Is SrOH linear or bent?

Let ρ be the departure of the Sr–O–H angle of SrOH from 180°, in radians, and model the bend as motion in a whole plane with radius ρ. In cm⁻¹,

H = −20.8∇² + V, V = 1887ρ² − 367ρ⁴ + 100ρ⁶.

V was fitted to CCSD(T)/def2-TZVPP energies along a relaxed scan to ρ = 1.3 (rms error under 0.5 cm⁻¹), and K = 20.8 comes from the mass-weighted length of that path's inner part; the rounded numbers define H. Its levels E(n, ℓ) have n radial nodes and angular momentum ℓ. Bound γ = 1 − 4[E(0,1) − E(0,0)]/[E(1,0) − E(0,0)], which is −1 for a harmonic linear molecule and +1 for a rigidly bent one. All claims are about this model, not about experiment.

Bounds, including derived ones, are rounded outwards (lower ones down, upper ones up). Slacks come from the printed numbers.

V is lowest at 180°, with harmonic quantum 2√(20.8·1887) = 396.2. Put t = ρ². The uncertainty relation in sector ℓ is ⟨−∇²⟩⟨t⟩ ≥ (ℓ + 1)², so a line under V(t) gives a bound. V exceeds its tangent at t = b by (−367 + 200b + 100t)(t − b)², which is nonnegative only for b ≥ 1.83. For ℓ = 0, b = 1.836 gives −0.67 + 2√(20.8·1550.6448), so E(0,0) ≥ 358. For ℓ = 1, b = 1.836 gives −0.67 + 4√(20.8·1550.6448), so E(0,1) ≥ 717. For ℓ = 2, b = 1.836 gives −0.67 + 6√(20.8·1550.6448), so E(0,2) ≥ 1076.

From above, the radial function ρ^p exp(−kt) has ⟨tʲ⟩ = (p + 1)…(p + j)/(2k)ʲ and kinetic energy 2Kk(1 + ℓ²/p), or 2Kk at ℓ = 0. For ℓ = 0, p = 0 and k = 4.58 give kinetic energy 190.5280 and ⟨V⟩ = 206.0044 − 8.7479 + 0.7807, so E(0,0) ≤ 388.566. For ℓ = 1, p = 1 and k = 4.5 give kinetic energy 374.4000 and ⟨V⟩ = 419.3333 − 27.1852 + 3.2922, so E(0,1) ≤ 769.841. For ℓ = 2, p = 2 and k = 4.43 give kinetic energy 552.864 and ⟨V⟩ = 638.939 − 56.102 + 8.627, so E(0,2) ≤ 1144.33.

Barta's bound, the least local energy Hψ/ψ of a nodeless radial function, can follow the shape of V. The function exp(−3.2087t)(1 + 0.298t)^(−4.9) has local energy

(388.452 + 232.465t + 38.4887t² − 27.229t³ + 27.0089t⁴ + 8.8804t⁵)/(1 + 0.298t)²,

which dips to 388.4525 at t = 0 and 388.4691 at t = 0.47. The table gives its minimum, checked by Sturm's theorem, and each bound's slack, which is its distance to the opposite bound in the last row of the final table, relative to the zero-point energy 388.5.

ℓ | Barta's function | bound | slack | slack of the tangent | slack from above
0 | exp(−3.2087t)(1 + 0.298t)^(−4.9) | 388.452 | 0.022% | 7.9% | 0.0075%
1 | ρ exp(−2.2158t)(1 + 0.172t)^(−14) | 769.39 | 0.098% | 14% | 0.018%
2 | ρ² exp(−3.494t)(1 + 0.405t)^(−2.7) | 1143.94 | 0.072% | 18% | 0.029%

E(1,0) has a node, so Barta's bound does not reach it. Write V = −650.88 + 1853.4ρ² + (113 + 100ρ²)(ρ² − 2.4)², and replace the square of R = ρ² − 2.4 by RPR ≤ R², where P projects on N states of the oscillator in front (and likewise for ρR, with ρ times those states), as Bazley and Fox do. That lowers every level and leaves a finite matrix. With Ritz values from above, in N + 2 states:

N | E(0,0) | E(0,1) | E(0,2) | E(1,0) | γ | time
1 | [385.3, 388.6] | [765.6, 769.8] | [1140.2, 1144.3] | [571, 1138] | [−7.5, −1.0] | 10 ms
2 | [388.5306, 388.5371] | [769.7629, 769.7704] | [1144.2124, 1144.2179] | [1133.3, 1137.7] | [−1.048, −1.035] | 20 ms
3 | [388.53656, 388.53701] | [769.7686, 769.7704] | [1144.2136, 1144.2179] | [1137.6039, 1137.6123] | [−1.03578, −1.03574] | 20 ms
4 | [388.53700, 388.53701] | [769.77030, 769.77031] | [1144.2178, 1144.2179] | [1137.6061, 1137.6123] | [−1.03578, −1.03575] | 20 ms
5 | [388.53700, 388.53701] | [769.77030, 769.77031] | [1144.2178, 1144.2179] | [1137.6122, 1137.6123] | [−1.03576, −1.03575] | 20 ms

So in this model SrOH is close to the linear limit. E(1,0) − E(0,2), which is zero for an oscillator, lies in [−6.6057, −6.6055].

Gaps and ratios use the printed bounds unless stated. Intermediate decimals and uncertified values are each rounded from full precision. The verdict uses the row N = 5.